Branching on symmetry in a 2-RDM bound: 6 electrons in 6 orbitals of carbonyl ylide with its C3–H7 bond stretched to 2.00 Å

Carbonyl ylide (C₂H₄O, SMILES C=[O+][CH2-], with its heavy atoms numbered from the left), with its C3–H7 bond stretched from 1.07 to 2.00 Å. Bond lengths in Å: C1–O, O–C3 1.29; C3–H6 1.08. We keep 6 electrons in 6 localized RHF/6-31G orbitals, and freeze the other 18. Filled in the mean field: 1 = σ(C3–H6), 2 = σ(C3–H7), 3 = p(C1) − p(C3). Empty: 4 = π*(C1–O–C3), 5 = σ*(C3–H7), 6 = σ*(C3–H6).

H = Σ h_pq E_pq + ½ Σ (pq|rs)(E_pq E_rs − δ_qr E_ps), where E_pq = a_p†a_q + b_p†b_q, and a and b annihilate up and down electrons. Our bounds are for this finite model, defined by these rounded integrals, with h_pq = h_qp, (pq|rs) = (qp|rs) = (rs|pq) and all others zero. Repulsion integrals under 10 were replaced by their mean field. All energies are in millihartree.
h11 = −2780, h22 = −2069, h33 = −1822, h44 = −1701, h55 = −1904, h66 = −1793, h12 = −54, h15 = −18, h16 = −240, h25 = −384, h26 = −33, h34 = 419, h56 = −55
(11|11) = 692, (11|22) = 336, (11|33) = 345, (11|44) = 347, (11|55) = 357, (11|66) = 639, (22|22) = 473, (22|33) = 268, (22|44) = 272, (22|55) = 481, (22|66) = 325, (33|33) = 385, (33|44) = 387, (33|55) = 284, (33|66) = 328, (44|44) = 446, (44|55) = 296, (44|66) = 335, (55|55) = 522, (55|66) = 347, (66|66) = 645
(12|12) = 21, (13|13) = 29, (14|14) = 25, (15|15) = 22, (16|16) = 150, (23|23) = 14, (24|24) = 11, (25|25) = 169, (26|26) = 20, (34|34) = 139, (35|35) = 13, (36|36) = 14, (45|45) = 12, (46|46) = 13, (56|56) = 19
(11|12) = −23, (11|15) = −26, (11|16) = 26, (11|25) = 123, (11|26) = 39, (11|34) = −133, (22|12) = 30, (22|15) = 28, (22|16) = 57, (22|26) = −19, (22|34) = −96, (33|16) = 59, (33|25) = 85, (33|56) = −18, (44|16) = 63, (44|25) = 90, (44|56) = −24, (55|12) = 27, (55|15) = 25, (55|16) = 75, (55|26) = −23, (55|34) = −105, (66|12) = −26, (66|15) = −25, (66|16) = −14, (66|25) = 118, (66|26) = 39, (66|34) = −120, (66|56) = −11
(12|15) = 21, (12|16) = 26, (12|25) = 12, (12|34) = −12, (13|14) = −27, (13|23) = 11, (13|24) = −10, (13|36) = 17, (13|46) = −17, (14|23) = −11, (14|36) = −16, (14|46) = 16, (15|16) = 11, (15|56) = 10, (16|25) = 39, (16|26) = −24, (16|34) = −44, (16|56) = −20, (23|24) = −12, (23|35) = 13, (23|45) = −11, (24|35) = −11, (24|45) = 10, (25|34) = −48, (25|56) = −22, (26|56) = 13, (35|45) = −12, (36|46) = −14

We want a narrow window on the energy E of the lowest singlet. Does symmetry help more than further positivity conditions? The variational 2-RDM (two-electron reduced density matrix) lower bound, or bootstrap, is a semidefinite program. Its unknowns are the one- and two-body moments (expectation values), and it minimizes ⟨H⟩ under conditions that the true state meets. The moments that it finds, the minimizer, need not be those of any state. They can be taken real, and averaged over spin rotations and the changes of orbitals' signs that leave H unchanged. We start with the sum rules ⟨N⟩ = 6, ⟨E_pq N⟩ = 6⟨E_pq⟩ and ⟨S²⟩ = 0, and with ⟨O†O⟩ ≥ 0 for every O that removes two electrons (the P condition), adds two (Q) or moves one (G). Our plan from the start is to branch on a symmetry. In the first step we compare that with some cheap conditions, and then we set a target for the gap. At each later step we try further conditions, going on to larger ones, up to a limit, if none gains much. We shortlist them by their results, and from that list keep the cheapest that meets the target, or else the cheapest that gains at least three quarters as much as the best.

For orbital 1, say, α1 = a1†a1, β1 = b1†b1, α1′ = 1 − α1, n1 = E11, m1 = 2 − n1, S1 is its spin, and z1, s1 and d1 project on zero, single and double occupation. A configuration lists the number of electrons in each orbital. The upper bound comes from a trial state, here the lowest singlet eigenvector, at −8248.483. Its main configurations, with their weights rounded down, are 222000 79.5%, 220200 9.4%, 202020 6.9%, 211110 1.7%, 200220 0.91%, 022002 0.53%. Numbers are computed in floating point unless they are called proved. Proved bounds are rounded outwards. Unproved energies and gains can be off by 1 in their last digit, as we round them so that they add up. Working uses the printed numbers, an expectation value given without working uses the unrounded moments, and a 0 may be a small number rounded.

Step 1. P, Q and G give −8256.478, which leaves a gap of 7.995. We show a few of the moments, rounded, in units of 10⁻⁴. We mostly pick ones that differ a lot from the trial state's, or that a test below depends on.
moment | meaning | trial state | minimizer
m3 | holes in orbital 3 | 2315 | 2628
n4 | electrons in π*(C1–O–C3) | 2315 | 2370
m3n4 | holes in orbital 3 times electrons in π*(C1–O–C3) | 4419 | 4688
m3n5 | holes in orbital 3 times electrons in σ*(C3–H7) | 566 | 1019
S3·S5 | spin correlation of orbital 3 and σ*(C3–H7) | −35 | −148
E61² | a pair from σ(C3–H6) to σ*(C3–H6) | −1628 | −1797
E52E43 | electrons from σ(C3–H7) to σ*(C3–H7) and from orbital 3 to π*(C1–O–C3) | 835 | 1180
Against the trial state, the minimizer changes the terms of H that move no electrons by +10.87. Among the others, it saves most on moving two electrons from σ(C3–H7) and orbital 3 to π*(C1–O–C3) and σ*(C3–H7) (−3.81), then a pair from σ(C3–H6) to σ*(C3–H6) (−2.54), then a pair from σ(C3–H7) to σ*(C3–H7) (−2.41).
With K = n4 + n5 + n6 electrons excited, ⟨K(K − 1)⟩/⟨K⟩ would be 1 for double excitations alone. It is 1.21 in the trial state and 1.43 in the minimizer, whose excitations come in larger bunches.

To find the numbered tests, we scan thousands of simple inequalities at the minimizer, and pick a few that it breaks, favouring short ones with a large estimated gain.

(1) X = m3 − n4, or 2 less the electrons in orbital 3 and π*(C1–O–C3), takes integer values, so X² ≥ X.
⟨X⟩ = ⟨m3 − n4⟩ = 2628 − 2370 = 258
⟨X²⟩ = ⟨m3 + n4 + 2 z3 + 2 d4 − 2 m3n4⟩ = 2628 + 2370 + 2(1122) + 2(1114) − 2(4688) = 94
⟨½X(X − 1)⟩ = ½(94) − ½(258) = −82, which is impossible. The trial state gives 4.6.

Erdahl's T1 condition is ⟨O†O + OO†⟩ ≥ 0 for any sum O of products of three annihilators. The three-body terms cancel. T2 is like T1, but for products of a creator followed by two annihilators. Braces limit O to some orbitals. Three sets in braces give the orbitals for each of O's three factors. Doublet or quartet limits O to that spin. We can ask that a few orbitals have a positive reduced density matrix, with only the electron numbers and spins that the other orbitals can complete. Its higher moments are new unknowns, shared with any other condition on those orbitals.
A condition's cost is its number of Lagrange multipliers: one for an equation or inequality, and r(r + 1)/2 for each spin block with r rows, which makes 2034 for P, Q and G. Its least eigenvalue is that of its matrix at the current minimizer, in the moments' units, with a row for each distinct product of operators. Its gain is the rise in the bound when we add it and solve again. A density matrix has a row for each allowed state. Higher moments are chosen to make the least eigenvalue as large as possible, even where kept conditions share them.
To search for good orbitals for a type of condition, we estimate the gains of many choices, solve with up to three of the most promising, and list the best. Other candidates may just take the orbitals of a numbered test. In all we solve with 11 conditions, and list 5.
condition | cost | least eigenvalue | gain
density matrix of {3,4} | 15 | −12 | 0.569
(1) for every choice of orbitals | 15 | – | 0.347
quartet T2 on {2,3}†{2,5}{4,5} | 21 | −91 | 0.976
T1 on {1,3,4} | 37 | −53 | 0.644
T2 on {1,2,3,5}†{2}{4,5} | 172 | −97 | 1.240

Now consider symmetry. Every term of H changes the number of electrons in {3,4} by an even amount, so an eigenstate can be taken to have a definite parity there, which is that of the number of singly occupied orbitals.
{3,4} is even in the trial state, which requires −s3 + s4 = 0. The minimizer has ⟨−s3 + s4⟩ = −384 + 141 = −243, which shows that it mixes in the other parity.

We can add the density matrix of such a set with both parities, or branch: solve once with only its even states and once with only its odd ones, and take the lower of the two bounds.
orbitals | both parities | even | odd | gain
{3,4} | −8255.909 | −8255.493 | −8159.480 | 0.985
As planned, we branch on {3,4}, which gains less than the best of the conditions above, even though we put a low cap on their cost. The density matrix with both parities already gives 0.569 of that gain. Adding all of T1 instead would gain 6.109 at a cost of 2695. The odd branch is already above the trial state, so only the even one needs more work, and its gap is 7.010. We set a target of 0.7. From now on, a density matrix keeps only the states that can occur in that branch.

Step 2.
moment | meaning | trial state | minimizer
z1 | σ(C3–H6) empty | 72 | 98
m2n4 | holes in σ(C3–H7) times electrons in π*(C1–O–C3) | 569 | 860
n4n5 | electrons in π*(C1–O–C3) times electrons in σ*(C3–H7) | 563 | 841
E52² | a pair from σ(C3–H7) to σ*(C3–H7) | −5350 | −5557
E32E54 | electrons from σ(C3–H7) to orbital 3 and from π*(C1–O–C3) to σ*(C3–H7) | 1511 | 1796
⟨K(K − 1)⟩/⟨K⟩ is 1.43, against 1.21 in the trial state.

(2) This tests the amplitude for moving two electrons from σ(C3–H7) and π*(C1–O–C3) to orbital 3 and σ*(C3–H7) with the T1 operators u = a2b4a5, v = a2a4b5 and w = a3a5b5, writing (u,v) for ⟨u†v + vu†⟩.
(u,u) = ⟨α2β4α5 + α2′β4′α5′⟩ = ⟨α2′ − α2′β4 − α2′α5 + β4α5⟩ = 946 − 207 − 906 + 235 = 68
(v,v) = ⟨α2α4β5 + α2′α4′β5′⟩ = ⟨α2′ − α2′α4 − α2′β5 + α4β5⟩ = 946 − 223 − 917 + 235 = 41
(w,w) = ⟨α3α5β5 + α3′α5′β5′⟩ = ⟨α3′ − α3′α5 − α3′β5 + α5β5⟩ = 1215 − 212 − 201 + 891 = 1693
(u,v) = ⟨−a4†b5†b4a5⟩ = −50
(u,w) = ⟨−a3†b5†b4a2⟩ = −500
(v,w) = ⟨a3†a5†a4a2⟩ = 398
For O = 2u − v + w, (O,O) = 4(68) + 41 + 1693 − 4(−50) + 4(−500) − 2(398) = −590, which is impossible. The trial state gives 214.

(3) W = S1·S3 − S1·S2 vanishes unless σ(C3–H6) has an unpaired electron. If only orbital 3 has one too, W ≥ −¾, and if only 2 has, W ≥ −¼. If both have, W is 0 in the quartet and ±½√3 in the doublets. So, rounding down, W ≥ −⅞ s1.
⟨⅞ s1 + S1·S3 − S1·S2⟩ = ⅞(26) + (−29) − 16 = −22.25, which is impossible. The trial state gives 23.5.

We solve with 15 conditions, and list 8.
condition | cost | least eigenvalue | gain
density matrix of {1,2} | 15 | −8.1 | 0.065
T1 on {5}{2,3}{4,5} | 24 | −121 | 1.048
T1 on {1,5,6} | 37 | −14 | 0.238
T1 on {2,5}{2,5}{3,4} | 39 | −124 | 1.245
quartet T2 on {1,2,3} | 45 | −29 | 0.202
density matrix of {1,2,3} | 105 | −2.9 | 0.202
(3) for every choice of orbitals | 120 | – | 0.062
T2 on {1,2,3,5}†{2}{4,5} | 172 | −79 | 0.892
We keep T1 on {5}{2,3}{4,5}, and the gap falls to 5.962.

Step 3.
moment | meaning | trial state | minimizer
m1m3 | holes in σ(C3–H6) times holes in orbital 3 | 67 | 209
m1n4 | holes in σ(C3–H6) times electrons in π*(C1–O–C3) | 71 | 234
E32² | a pair from σ(C3–H7) to orbital 3 | 77 | 278
E61² | a pair from σ(C3–H6) to σ*(C3–H6) | −1628 | −1786
E32E54 | electrons from σ(C3–H7) to orbital 3 and from π*(C1–O–C3) to σ*(C3–H7) | 1511 | 1718

(4) This tests the amplitude for moving two electrons from σ(C3–H7) and π*(C1–O–C3) to orbital 3 and σ*(C3–H7) with the T1 operators u = a2b3a5, v = a3b3a4 and w = a2b2a4.
(u,u) = ⟨α2β3α5 + α2′β3′α5′⟩ = ⟨α5 + α2′β3′ − α2′α5 − β3′α5⟩ = 939 + 194 − 878 − 160 = 95
(v,v) = ⟨α3β3α4 + α3′β3′α4′⟩ = ⟨α4 + α3′β3′ − α3′α4 − β3′α4⟩ = 1199 + 1094 − 1134 − 1155 = 4
(w,w) = ⟨α2β2α4 + α2′β2′α4′⟩ = ⟨α4 + α2′β2′ − α2′α4 − β2′α4⟩ = 1199 + 853 − 169 − 147 = 1736
(u,v) = ⟨a2†a5†a4a3⟩ = −1
(u,w) = ⟨a5†b3†b2a4⟩ = 468
(v,w) = ⟨a3†b3†b2a2⟩ = 139
For O = 3u + 2v − w, (O,O) = 9(95) + 4(4) + 1736 + 12(−1) − 6(468) − 4(139) = −769, which is impossible. The trial state gives 145.

(5) X = β4 + β6 − α1′ takes integer values, so X(X − 1) ≥ 0.
⟨½X(X − 1)⟩ = ⟨α1′ − α1′β4 − α1′β6 + β4β6⟩ = 115 − 62 − 104 + 34 = −17, which is impossible. The trial state gives 9.5. Mixing in 17/26.5 ≈ 64% of the trial state would repair it, so alone it can close at most that much of the gap.

T2′ extends T2 by letting each of its two squares add its own single annihilators, on any of the same orbitals, to O.
We solve with 36 conditions, and list 12. From a long list like this one we also drop some at random, but never the best of all.
condition | cost | least eigenvalue | gain
(5) alone | 1 | – | 0.047
(4) with any coefficients | 6 | −55 | 0.130
T1 on {1,5,6} | 37 | −20 | 0.222
T1 on {2,3}{2,3}{4,5} | 39 | −73 | 0.206
T1 on {2,5}{2,5}{3,4} | 39 | −46 | 0.222
(5) for every choice of orbitals | 60 | – | 0.057
T2′ on {1,3} | 81 | −9.0 | 0.070
T1 on {1,2,5,6} | 220 | −42 | 1.182
density matrices of {1,2,5}, {1,3,6}, {1,5,6} and {2,5,6} | 420 | −3.1 | 0.938
T1 on {1,2,4,5,6} | 875 | −48 | 1.845
T1 on {1,6}{1,2,5,6}{2,3,4,5,6} | 1008 | −47 | 1.895
quartet T2 on {1,2,3,5,6}†{1,3,4,6}{3,4,5,6} | 1275 | −40 | 2.262
The last addition has cut the gain of T1 on {2,5}{2,5}{3,4} from 1.245 to 0.222. We keep T1 on {1,2,4,5,6}, and the gap falls to 4.117.

Step 4.
moment | meaning | trial state | minimizer
m1m3 | holes in σ(C3–H6) times holes in orbital 3 | 67 | 183
m1n4 | holes in σ(C3–H6) times electrons in π*(C1–O–C3) | 71 | 181
m1n6 | holes in σ(C3–H6) times electrons in σ*(C3–H6) | 322 | 386
E41E63 | electrons from σ(C3–H6) to π*(C1–O–C3) and from orbital 3 to σ*(C3–H6) | 434 | 577
E52E43 | electrons from σ(C3–H7) to σ*(C3–H7) and from orbital 3 to π*(C1–O–C3) | 835 | 1040
Against the trial state, the minimizer changes the terms of H that move no electrons by +5.32. Among the others, it saves most on moving two electrons from σ(C3–H7) and orbital 3 to π*(C1–O–C3) and σ*(C3–H7) (−2.17), then two electrons from σ(C3–H6) and orbital 3 to π*(C1–O–C3) and σ*(C3–H6) (−1.65), then a pair from σ(C3–H6) to σ*(C3–H6) (−1.53).

(6) This tests the amplitude for moving two electrons from σ(C3–H6) and π*(C1–O–C3) to orbital 3 and σ*(C3–H6) with the T1 operators u = a1b4a6, v = a1a4b6, w = a3a6b6 and x = a1b1a3.
(u,u) = ⟨α1β4α6 + α1′β4′α6′⟩ = ⟨α1′ − α1′β4 − α1′α6 + β4α6⟩ = 7
(v,v) = ⟨α1α4β6 + α1′α4′β6′⟩ = ⟨α1′ − α1′α4 − α1′β6 + α4β6⟩ = 19
(w,w) = ⟨α3α6β6 + α3′α6′β6′⟩ = ⟨α3′ − α3′α6 − α3′β6 + α6β6⟩ = 1189
(x,x) = ⟨α1β1α3 + α1′β1′α3′⟩ = ⟨1 − α1′ − β1′ − α3′ + α1′β1′ + α1′α3′ + β1′α3′⟩ = 8785
(u,v) = ⟨−a4†b6†b4a6⟩ = −6
(u,w) = ⟨−a3†b6†b4a1⟩ = −124
(u,x) = ⟨a6†b4†b1a3⟩ = 303
(v,w) = ⟨a3†a6†a4a1⟩ = 139
(v,x) = ⟨−a4†b6†b1a3⟩ = −318
(w,x) = ⟨a6†b6†b1a1⟩ = −865
For O = 20u − 12v + 3w − x, (O,O) = 400(7) + 144(19) + 9(1189) + 8785 − 480(−6) + 120(−124) − 40(303) − 72(139) + 24(−318) − 6(−865) = −11548, which is impossible. The trial state gives 6671.

A triangle inequality says that the probabilities of an occupation pattern on three spin orbitals and of its opposite have a nonnegative sum.
We solve with 13 conditions, and list 7.
condition | cost | least eigenvalue | gain
density matrices of {1,3,4}, {2,3,4}, {3,4,5} and {4,5,6} | 216 | −3.2 | 0.117
density matrix of {1,3,4,6} | 258 | −2.8 | 0.928
quartet T2 on {2,3,4,5} | 300 | −21 | 0.257
all triangle inequalities | 440 | 1.4 | 0.000
T1 on {1,2,3,4,6} | 875 | −31 | 0.964
T1 on {3,4}{1,2,3,6}{1,2,3,5,6} | 1082 | −38 | 1.627
quartet T2 on {1,2,3,5,6}†{1,3,4,6}{3,4,5,6} | 1275 | −38 | 1.432
We keep T1 on {3,4}{1,2,3,6}{1,2,3,5,6}, and the gap falls to 2.490.

Step 5.
moment | meaning | trial state | minimizer
m1m3 | holes in σ(C3–H6) times holes in orbital 3 | 67 | 140
m1n4 | holes in σ(C3–H6) times electrons in π*(C1–O–C3) | 71 | 140
m2n5 | holes in σ(C3–H7) times electrons in σ*(C3–H7) | 3410 | 3490
E52E43 | electrons from σ(C3–H7) to σ*(C3–H7) and from orbital 3 to π*(C1–O–C3) | 835 | 1001
E53E54 | electrons from orbital 3 to σ*(C3–H7) and from π*(C1–O–C3) to σ*(C3–H7) | −1 | 28

(7) This tests the amplitude for moving two electrons from orbital 3 and π*(C1–O–C3) to σ*(C3–H7) with the T1 operators u = a2a3b4, v = a2a5b5, w = a2b3a4 and x = a2a4b4.
(u,u) = ⟨α2α3β4 + α2′α3′β4′⟩ = ⟨β4 + α2′α3′ − α2′β4 − α3′β4⟩ = 11
(v,v) = ⟨α2α5β5 + α2′α5′β5′⟩ = ⟨α2′ − α2′α5 − α2′β5 + α5β5⟩ = 14
(w,w) = ⟨α2β3α4 + α2′β3′α4′⟩ = ⟨α4 + α2′β3′ − α2′α4 − β3′α4⟩ = 87
(x,x) = ⟨α2α4β4 + α2′α4′β4′⟩ = ⟨α2′ − α2′α4 − α2′β4 + α4β4⟩ = 1752
(u,v) = ⟨a5†b5†b4a3⟩ = 14
(u,w) = ⟨−a3†b4†b3a4⟩ = 19
(u,x) = ⟨−a4†a3α2′ + a4†a3β4⟩ = −38
(v,w) = ⟨−a5†b5†b3a4⟩ = −14
(v,x) = ⟨a5†b5†b4a4⟩ = 69
(w,x) = ⟨b4†b3α2′ − b4†b3α4⟩ = 33
For O = 16u − 14v − 5w + x, (O,O) = 256(11) + 196(14) + 25(87) + 1752 − 448(14) − 160(19) + 32(−38) + 140(−14) − 28(69) − 10(33) = −5263, which is impossible. The trial state gives 4020.

We solve with 20 conditions, and list 12.
condition | cost | least eigenvalue | gain
(7) with any coefficients | 10 | −11 | 0.017
density matrices of {1,2,3}, {1,3,4}, {2,3,4} and {3,4,5} | 216 | −4.5 | 0.081
density matrix of {2,3,4,5} | 258 | −2.4 | 0.388
density matrices of {2,3,4,5} and {3,4,5,6} | 516 | −2.4 | 0.713
T1 on {1,3,4,5,6} | 875 | −14 | 0.147
quartet T2 on {2,3,4,5,6} | 1275 | −25 | 0.300
quartet T2 on {1,2,3,5,6}†{1,3,4,6}{3,4,5,6} | 1275 | −5.5 | 0.104
all of T1 | 2695 | −30 | 0.630
quartet T2 on {1,3,4,5,6}†{1,3,4,5,6}{2,3,4,5,6} | 2850 | −27 | 0.679
T2′ on {2,4,5,6}†{1,3,5}{1,2,3,4} | 4944 | −27 | 0.785
T2′ on {1,2,4,5,6} | 10455 | −22 | 0.650
T2 on {1,2,3,4,5,6}†{2,5,6}{1,2,3,4,5,6} | 15831 | −38 | 1.310
We keep T2 on {1,2,3,4,5,6}†{2,5,6}{1,2,3,4,5,6}, and the gap falls to 1.180.

We stop here, as the conditions have grown too costly.

The bound falls short of the target. Without branching, the same additions and the density matrix of {3,4} with both parities would leave 1.286. For comparison, the even branch would leave 1.860 with all of T1 at a cost of 2695, or 0.445 with all of T2′ at a cost of 30201.

For the conditions that we kept, the Lagrange multipliers write H as a constant plus terms with nonnegative expectation values (a sum-of-squares certificate, too long to print). Rounding them and the trial state, checking in exact arithmetic and rounding the result outwards proves that the odd branch is at least −8159.481, and that −8249.664 ≤ E ≤ −8248.483.
Evaluating the certificate in the trial state shows where the remaining gap is, rounded so as to add up: 0.070 in P, 0.125 in Q, 0.249 in G, 0.001 in the density matrix of {3,4}, 0.089 in T1 on {1,2,4,5,6}, 0.208 in T1 on {3,4}{1,2,3,6}{1,2,3,5,6} and 0.438 in T2 on {1,2,3,4,5,6}†{2,5,6}{1,2,3,4,5,6}. The other condition has under 0.001.